Is there a complete gap above band 2 of a hexagonal lattice with plane group p31m?

An atom in the infinite continuum has H = −∇² + V with

V = 0.4 [cos x + cos y + cos(x − y)] − 0.2 [cos(2x − y) + cos(x − 2y) + cos(x + y)] + 0.3 [sin(2x − y) − sin(x − 2y) − sin(x + y)] − 0.3 [cos 2x + cos 2y + cos(2x − 2y)].

The coordinates are the phases bᵢ·r of the cell's reciprocal basis, so ∇² = ∂x² + ∂x∂y + ∂y², with energies in units of ħ²b₁²/2m. Reciprocal vectors G = (h, j) have integer entries, and |G|² = h² + hj + j². Bound Δ = min E₃(k) − max E₂(k), over the whole Brillouin zone of the primitive cell.

Bounds are rounded outwards (lower ones down, upper ones up), and squared distances are rounded up. Percentages and bounds on Δ come from the printed numbers, unless marked “before rounding” or “by slope”.

Term by term V ≥ −(0.4×3 + 0.2×3 + 0.3×3 + 0.3×3) = −3.6, and subdividing the cell proves V ≥ v = −1.29. Treated as separate oscillators (uncertified), the wells give Δ ≈ 0.61.

well at (in units of π) | per primitive cell | V | curvatures κ | quanta √(2κ) | lowest level
(0, 0.90) | 3 | −1.29 | 1.04, 2.90 | 1.44, 2.41 | 0.64
(2/3, 4/3) | 2 | −0.75 | 0.300, 0.300 | 0.775, 0.775 | 0.03
(0, 0) | 1 | −0.30 | 2.10, 2.10 | 2.05, 2.05 | 1.75

Symmetry and time reversal leave 1/12 of the zone, a triangle with corners Γ = (0, 0), M = (1/2, 0) and K = (1/3, 1/3), where |k|² ≤ 1/3. Plane waves up to a cutoff give upper bounds. On the rest H(k) ≥ d(G) = (|G| − |k|max)² − 1.29. If every d exceeds 0.6, subtracting Σ V|G⟩⟨G|V/(d − 0.6) over them (Schur) gives a lower matrix, whose levels below 0.6 are lower bounds at every k. Where a coarse search puts the edges, the two matrices give:

G² up to | waves | least d | E₂ at Γ | E₃ at K
3 | 13 | (√4 − 0.577)² − 1.29 ≈ 0.7 | [−0.6713, 0.5501] | [−0.6293, 0.4605]
4 | 19 | (√7 − 0.577)² − 1.29 ≈ 3.0 | [0.4851, 0.5079] | [0.3811, 0.4288]
13 | 55 | (√16 − 0.577)² − 1.29 ≈ 10.4 | [0.498394, 0.498422] | [0.40359, 0.40376]
27 | 97 | (√28 − 0.577)² − 1.29 ≈ 20.9 | [0.4984041, 0.4984043] | [0.4036241, 0.4036250]

With 97 waves, the symmetry points and corners show that Δ ≤ 0.4037 − 0.4984 = −0.0947:

k | levels for V = 0 | lower bands, roughly | E₂ | E₃
Γ | 0, 1 (×6) | −0.275 | [0.4984, 0.4985] | [0.5198, 0.5199]
M | 1/4 (×2), 3/4 (×2) | −0.135 | [0.0216, 0.0217] | [0.4687, 0.4688]
K | 1/3 (×3) | −0.059 | [−0.0591, −0.0590] | [0.4036, 0.4037]

In between, use that H(k) − |k|² is affine in k. Cut the domain into six cells and freeze the two lowest states of each centre. Their top Ritz value is at least E₂ and convex in k, so the corners prove E₂ ≤ 0.5104:

corners | top Ritz value there
Γ, (1/8, 0), (1/24, 1/24) | 0.5104, 0.3537, 0.4199
(1/24, 1/24), (1/8, 0), (1/12, 1/12) | 0.4171, 0.3583, 0.3292
(1/12, 1/12), (1/4, 0), (1/6, 1/6) | 0.3315, 0.2250, 0.1741
(1/8, 0), (1/4, 0), (1/12, 1/12) | 0.3509, 0.2098, 0.3410
(1/6, 1/6), M, K | 0.1800, 0.0674, −0.0185
(1/4, 0), M, (1/6, 1/6) | 0.2089, 0.0294, 0.1999

For E₃, cut the domain afresh, and in each cell add to the lower matrix a large multiple of the projector on the centre's two lowest states. That has rank two, so the least eigenvalue μ is still at most E₃. For any point c, μ − |k − c|² is concave in k, so its least value at the corners bounds the whole cell. With rounded entries this gives E₃ ≥ 0.3872:

corners | μ there | c | squared distance to c | least difference
Γ, M, (1/6, 1/6) | 0.5085, 0.4545, 0.4501 | (0.3, 0) | 0.0900, 0.0400, 0.0234 | 0.4145
(1/6, 1/6), (1/3, 1/12), (1/4, 1/4) | 0.4673, 0.4510, 0.4198 | (1/4, 1/4) | 0.0209, 0.0209, 0 | 0.4198
(1/4, 1/4), (1/3, 1/12), K | 0.4231, 0.4428, 0.3875 | (0.33, 0.32) | 0.0169, 0.0553, 0.0003 | 0.3872
(1/3, 1/12), (5/12, 1/6), (1/3, 5/24) | 0.4589, 0.4292, 0.4190 | (1/3, 5/24) | 0.0157, 0.0053, 0 | 0.4190
(1/3, 1/12), M, (5/12, 1/6) | 0.4630, 0.4605, 0.4225 | (5/12, 1/6) | 0.0209, 0.0209, 0 | 0.4225
(1/3, 5/24), (5/12, 1/6), K | 0.4211, 0.4246, 0.3931 | K | 0.0157, 0.0209, 0 | 0.3931

Conversely, E₂ ≥ 0.4984041 at Γ and E₃ ≤ 0.4036250 at K, so Δ ≤ −0.0947791. The slack is the distance to that, as a share of its size. Now bisect the worst cell repeatedly, each half keeping its parent's bound if that is better. Here the corner values and distances aren't rounded. For comparison, the last column uses only that √(E + 1.29) has slope at most 1 in k, with at least as many cells.

cells | max E₂ ≤ | min E₃ ≥ | Δ ≥ | slack | time | Δ ≥, by slope
1 + 1 | 0.5533 | 0.3272 | −0.2261 | 139% | 14 ms | −1.3829
6 + 6 | 0.5104 | 0.3873 | −0.1231 | 30% | 0.1 s | −0.5512
24 + 24 | 0.498406 | 0.403588 | −0.094818 | 0.041% | 0.4 s | −0.2543
24 + 100 | 0.4984055 | 0.4036241 | −0.0947814 | 0.0024% | 1.5 s | −0.1476

So −0.0947814 ≤ Δ ≤ −0.0947791, and the bands overlap. Before rounding, the cutoff's uncertainty in the two levels behind the upper bound makes up 41% of this interval. Discarding the cells whose bounds rule them out puts the maximum within 0.00025 of Γ and the minimum within 0.0012 of K, up to symmetry, so the overlap is indirect.

The same proof at other depths gives:

V scaled by | max E₂ | min E₃ | Δ
0.5 | [0.7606, 0.7607] | [0.4681, 0.4682] | [−0.2926, −0.2924]
1 | [0.4984041, 0.4984055] | [0.4036241, 0.4036250] | [−0.0947814, −0.0947791]
1.5 | [0.2018, 0.2019] | [0.1595, 0.1596] | [−0.0424, −0.0422]
2 | [−0.1489, −0.1488] | [−0.1667, −0.1666] | [−0.0179, −0.0177]